Order of two Bloch levels at Γ in a square lattice with plane group p4

A particle in the infinite continuum has H = −∇² + V, with

V = −C₁ − 0.4 C₂ + 0.8 C₃
C₁ = cos x cos y
C₂ = cos(2x + y) + cos(x − 2y)
C₃ = cos 2x cos 2y

Lengths are in units of a/2π and energies of (2πħ/a)²/2m, for a square of side a. Reciprocal vectors G = (h, j) have integer entries, and |G|² = h² + j².

At Bloch vector k = (0, 0), sector A is even under (x, y) → (−y, x). Sector B is odd under (−y, x). Bound their lowest levels, E_A and E_B, and Δ = E_B − E_A.

Bounds are rounded outwards (lower ones down, upper ones up), and each term in a sum's upper bound is rounded up. Percentages, and bounds on Δ for this V, come from the printed numbers.

Term by term V ≥ −(1×1 + 0.4×2 + 0.8×1) = −2.6, and subdividing the cell proves V ≥ v = −1.31.

Sector A has symmetrized waves of kinetic energy 0, 1, 2, …, of which four are needed.

function | kinetic energy t | mean square
f₁ = 1 | 0 | 1
f₂ = cos x cos y | 2 | 1/4
f₃ = cos(2x + y) + cos(x − 2y) | 5 | 1
f₄ = cos 2x cos 2y | 8 | 1/4

C₁f₁ = f₂
C₂f₁ = f₃
C₃f₁ = f₄
Vf₁ = −f₂ − 0.4 f₃ + 0.8 f₄

So f₁ has energy θ = 0, and squared couplings (after normalization) w₂ = 1²/4 = 0.25, w₃ = 0.4² = 0.16 and w₄ = 0.8²/4 = 0.16. W = V − v is nonnegative with mean 1.31 in f₁, so Cauchy–Schwarz gives W ≥ |Wf₁⟩⟨Wf₁|/⟨f₁, Wf₁⟩ (Aronszajn). This rank-one term lifts the lowest level of −∇² + v from −1.31 to at least E, for any E between that and the next level, −0.31, at which Σ w/(t + v − E) ≤ 1.31²/(E + 1.31) − 1.31. At E = −0.32 the left side is 0.25/1.01 + 0.16/4.01 + 0.16/7.01 ≤ 0.248 + 0.040 + 0.023 = 0.311 and the right is at least 0.423, so E_A ≥ −0.32. V averages 0.2 in f₂, so f₁ + u f₂ has energy (−0.5 u + 0.55 u²)/(1 + 0.25 u²), and u = 0.43 gives E_A ≤ −0.10.

Sector B starts at t = 1, 2, 4, …, of which nine are needed.

function | t | mean square
g₁ = cos x − cos y | 1 | 1
g₂ = sin x sin y | 2 | 1/4
g₃ = cos 2x − cos 2y | 4 | 1
g₄ = cos(2x + y) − cos(x − 2y) | 5 | 1
g₅ = cos(2x − y) − cos(x + 2y) | 5 | 1
g₆ = sin 2x sin 2y | 8 | 1/4
g₇ = cos(3x + y) − cos(x − 3y) | 10 | 1
g₈ = cos(3x + 2y) − cos(2x − 3y) | 13 | 1
g₉ = cos(3x − 2y) − cos(2x + 3y) | 13 | 1

C₁g₁ = −(1/2) g₁ + (1/4) g₄ + (1/4) g₅
C₂g₁ = −g₂ − (1/2) g₃ + g₆ + (1/2) g₇
C₃g₁ = −(1/4) g₄ − (1/4) g₅ + (1/4) g₈ + (1/4) g₉
Vg₁ = 0.5 g₁ + 0.4 g₂ + 0.2 g₃ − 0.45 g₄ − 0.45 g₅ − 0.4 g₆ − 0.2 g₇ + 0.2 g₈ + 0.2 g₉

Here θ = 1 + 0.5 = 1.5, and w₂ = 0.4²/4 = 0.04, w₃ = 0.2² = 0.04, w₄ = 0.45² = 0.2025, w₅ = 0.45² = 0.2025, w₆ = 0.4²/4 = 0.04, w₇ = 0.2² = 0.04, w₈ = 0.2² = 0.04 and w₉ = 0.2² = 0.04. Now W has mean 1.81, and E = 0.66 lies between −0.31 and 0.69. The sum is 0.04/0.03 + 0.04/2.03 + 0.405/3.03 + 0.04/6.03 + 0.04/8.03 + 0.08/11.03 ≤ 1.334 + 0.020 + 0.134 + 0.007 + 0.005 + 0.008 = 1.508, against 1.81²/0.97 − 1.81 ≥ 1.567, so E_B ≥ 0.66. V averages 0 in g₄, so g₁ + u g₄ has energy (1.5 − 0.9 u + 5 u²)/(1 + u²), and u = 0.13 gives E_B ≤ 1.45.

So far 0.76 ≤ Δ ≤ 1.77, which already puts A lower. Now let P project on a sector's n functions of least kinetic energy, listed above or not. Ritz's upper bound ignores the rest. Schur's lower bound keeps the couplings to them, but lowers V to −1.31 among them. Aronszajn's lowers W = V + 1.31 ≥ 0 to WP(PWP)⁻¹PW, and also bounds the second level, which Temple's inequality needs.

sector | n | Ritz (upper) | Schur | Aronszajn | Temple | (upper − best lower)/splitting | time
A | 1 | 0.00 | −0.32 | −0.32 | no bound | 22% | 3 ms
A | 3 | −0.111 | −0.173 | −0.170 | −0.627 | 4.0% | 3 ms
A | 7 | −0.15818 | −0.15898 | −0.15896 | −0.17361 | 0.053% | 3 ms
A | 16 | −0.158859 | −0.158889 | −0.158889 | −0.159966 | 0.0021% | 4 ms
B | 1 | 1.50 | 0.63 | 0.66 | no bound | 57% | 4 ms
B | 3 | 1.43 | 1.23 | 1.25 | 0.67 | 12% | 3 ms
B | 7 | 1.315 | 1.303 | 1.303 | 1.196 | 0.82% | 3 ms
B | 17 | 1.304541 | 1.304455 | 1.304456 | 1.302399 | 0.0058% | 3 ms
B | 40 | 1.30446123 | 1.30446120 | 1.30446120 | 1.30446032 | 2.1×10⁻⁶% | 6 ms

Hence 1.46332020 ≤ Δ ≤ 1.46335023, and A is lower. Among all the levels at this k (uncertified), E_A is band 1 and E_B is band 5.

First-order perturbation theory gives Δ = 1.5. Second order gives 0 − 0.25/2 − 0.16/5 − 0.16/8 ≈ −0.1770 for A, which is provably too low, by about 1.2% of |Δ|. For B it gives 1.5 − 0.04/1 − 0.04/3 − 0.405/4 − 0.04/7 − 0.04/9 − 0.08/12 ≈ 1.3286, which is provably too high, by about 1.6% of |Δ|.

With λV in place of V, the two unrounded second-order sums predict Δ ≈ 1 + 0.5 λ + 0.005591 λ².

λ | predicted | certified Δ
−1 | 0.506 | [0.547, 0.548]
0.25 | 1.13 | [1.12, 1.13]
0.5 | 1.25 | [1.24, 1.25]
1 | 1.51 | [1.46, 1.47]
2 | 2.02 | [1.80, 1.81]
4 | 3.09 | [2.28, 2.29]